A Landau-level droplet of twelve bosons at L = 18 with Gaussian repulsion: bounds from smaller clusters

Twelve bosons in the plane are restricted to one Landau level, with orbitals of angular momentum 0, 1, 2, … and total angular momentum L = 18, which leaves 366 states. A pair of relative angular momentum m (even) has the energy V_m = (3/4)^m, as for a Gaussian potential in the lowest level. Bound the least interaction energy E.

Bounds are rounded outwards (lower ones down, upper ones up), the certificate's constant down, and the first term of each S(x) up. Gaps come from the printed numbers.

The energy is Σ V_m n_m, where n_m ≥ 0 is the mean number of pairs with that m, so conditions on the n_m bound it from below. The m of the 66 pairs sum to 12/2 times the part of L that isn't in the centre of mass, so Σ m n_m ≤ 12·18/2 = 108, a mean m ≤ 18/11. The optimum, on the convex hull of V_m, is n₀ = 12 and n₂ = 54, with V₀ = 1 and V₂ = 9/16, so E ≥ 12·1 + 54·(9/16) → 42.37.

The guiding-centre structure factor at wave number √x is a mean square. Averaged over directions, that says S(x) = 6 exp(x/2) + Σ n_m L_m(x) ≥ 0, with Laguerre's L_m. With the first term rounded up, that optimum has S(1.5) ≈ 12.71 + 12·1.000 + 54·(−0.875) ≈ −22.5. Imposing it at 19 points up to x = 5 gives 44.12, at n₀ ≈ 21.16, n₂ ≈ 35.68 and n₄ ≈ 9.16 (rounded afterwards). The rounded certificate is V_m ≥ 0.9222 − 0.146 m + 0.0778 L_m(1.5) for m = 0, 2, …, 18, so E ≥ 66·0.9222 − 0.146·108 − 0.0778·12.71 ≥ 44.10. The unrounded certificate, which isn't printed, proves the stronger 44.12.

Clusters give another bound. Let e_k(M) be the least energy of k particles with angular momentum M. Any k of the twelve have the same energy per pair as the whole, and a mean internal M ≤ 18(k − 1)/11, so the lower convex hull of e_k over all M ≤ 18 bounds that energy. Only M near the mean are listed, but the hull also takes in the others, bounded by diagonalization or by the hull for k − 1.
k = 3, mean M ≤ 36/11: for M = 0 to 8, e₃ ≥ 3, 3, 2.3437, 2.0156, 1.9028, 1.6823, 1.3439, 1.3439, 1.166. The one internal state at M = 3 has (3 V₀ + 9 V₂)/4. The hull rests on M = 3 and 6, so E ≥ (66/3)·[(10/11)·2.0156 + (1/11)·1.3439] ≥ 42.99.
k = 4, mean M ≤ 54/11: for M = 0 to 9, e₄ ≥ 6, 5.9999, 5.1249, 4.6874, 4.2499, 4.1953, 3.6659, 3.4028, 3.0797, 2.9514. The hull rests on M = 4 and 8, so E ≥ (66/6)·[(17/22)·4.2499 + (5/22)·3.0797] ≥ 43.82.
k = 5, mean M ≤ 72/11: for M = 2 to 11, e₅ ≥ 8.9062, 8.3593, 7.8124, 7.2656, 6.9985, 6.6182, 6.1297, 5.844, 5.4382, 5.2752. The hull rests on M = 5 and 8, so E ≥ (66/10)·[(16/33)·7.2656 + (17/33)·6.1297] ≥ 44.09.
k = 6, mean M ≤ 90/11: for M = 4 to 13, e₆ ≥ 12.3749, 11.7187, 11.0624, 10.8675, 10.2195, 9.7292, 9.275, 8.9368, 8.4221, 8.3215. The hull rests on M = 6 and 10, so E ≥ (66/15)·[(5/11)·11.0624 + (6/11)·9.275] ≥ 44.38.
k = 7, mean M ≤ 108/11: for M = 5 to 14, e₇ ≥ 17.1718, 16.4062, 15.6406, 15.3252, 14.7031, 14.0692, 13.6018, 13.0345, 12.634, 12.0487. The hull rests on M = 7 and 10, so E ≥ (66/21)·[(2/33)·15.6406 + (31/33)·14.0692] ≥ 44.51.
k = 8, mean M ≤ 126/11: for M = 7 to 16, e₈ ≥ 21.8749, 20.9999, 20.7083, 19.9231, 19.2163, 18.6366, 18.0948, 17.4247, 16.9799, 16.3077. The hull rests on M = 8 and 14, so E ≥ (66/28)·[(14/33)·20.9999 + (19/33)·17.4247] ≥ 44.64.

From above, the best single configuration, in the orbitals 1¹⁰ 4² (exponents are occupations), has n₀, n₂, …, n₁₄ ≈ 29.02, 25.16, 11.39, 0.16, 0.27, 0, 0, 0 and, from all its unrounded n_m, E ≤ 46.84. Diagonalization gives 24.65, 29.95, 10.21, 1.13, 0.06, 0.0006, 4×10⁻⁶, 1×10⁻⁸ and E ≤ 44.94.
bound | largest matrix | E ≥ | gap/44.94 | time
pairs | 1 | 42.37 | 5.7% | –
pairs and S(x) | 1 | 44.12 | 1.8% | 2 ms
k = 3 | 10 | 42.99 | 4.3% | 8 ms
k = 4 | 23 | 43.82 | 2.5% | 8 ms
k = 5 | 37 | 44.09 | 1.9% | 10 ms
k = 6 | 136 | 44.38 | 1.2% | 20 ms
k = 7 | 248 | 44.51 | 0.96% | 40 ms
k = 8 | 186 | 44.64 | 0.67% | 20 ms

For L = 15 to 20, the best of these methods, rerun at each L, put E in [47.32, 47.59], [46.43, 46.77], [45.54, 45.89], [44.64, 44.94], [43.75, 44.09], [42.86, 43.12]. So it falls strictly on reaching L = 16, 17, 18, 19 and 20, where the lowest state can't be a centre-of-mass excitation.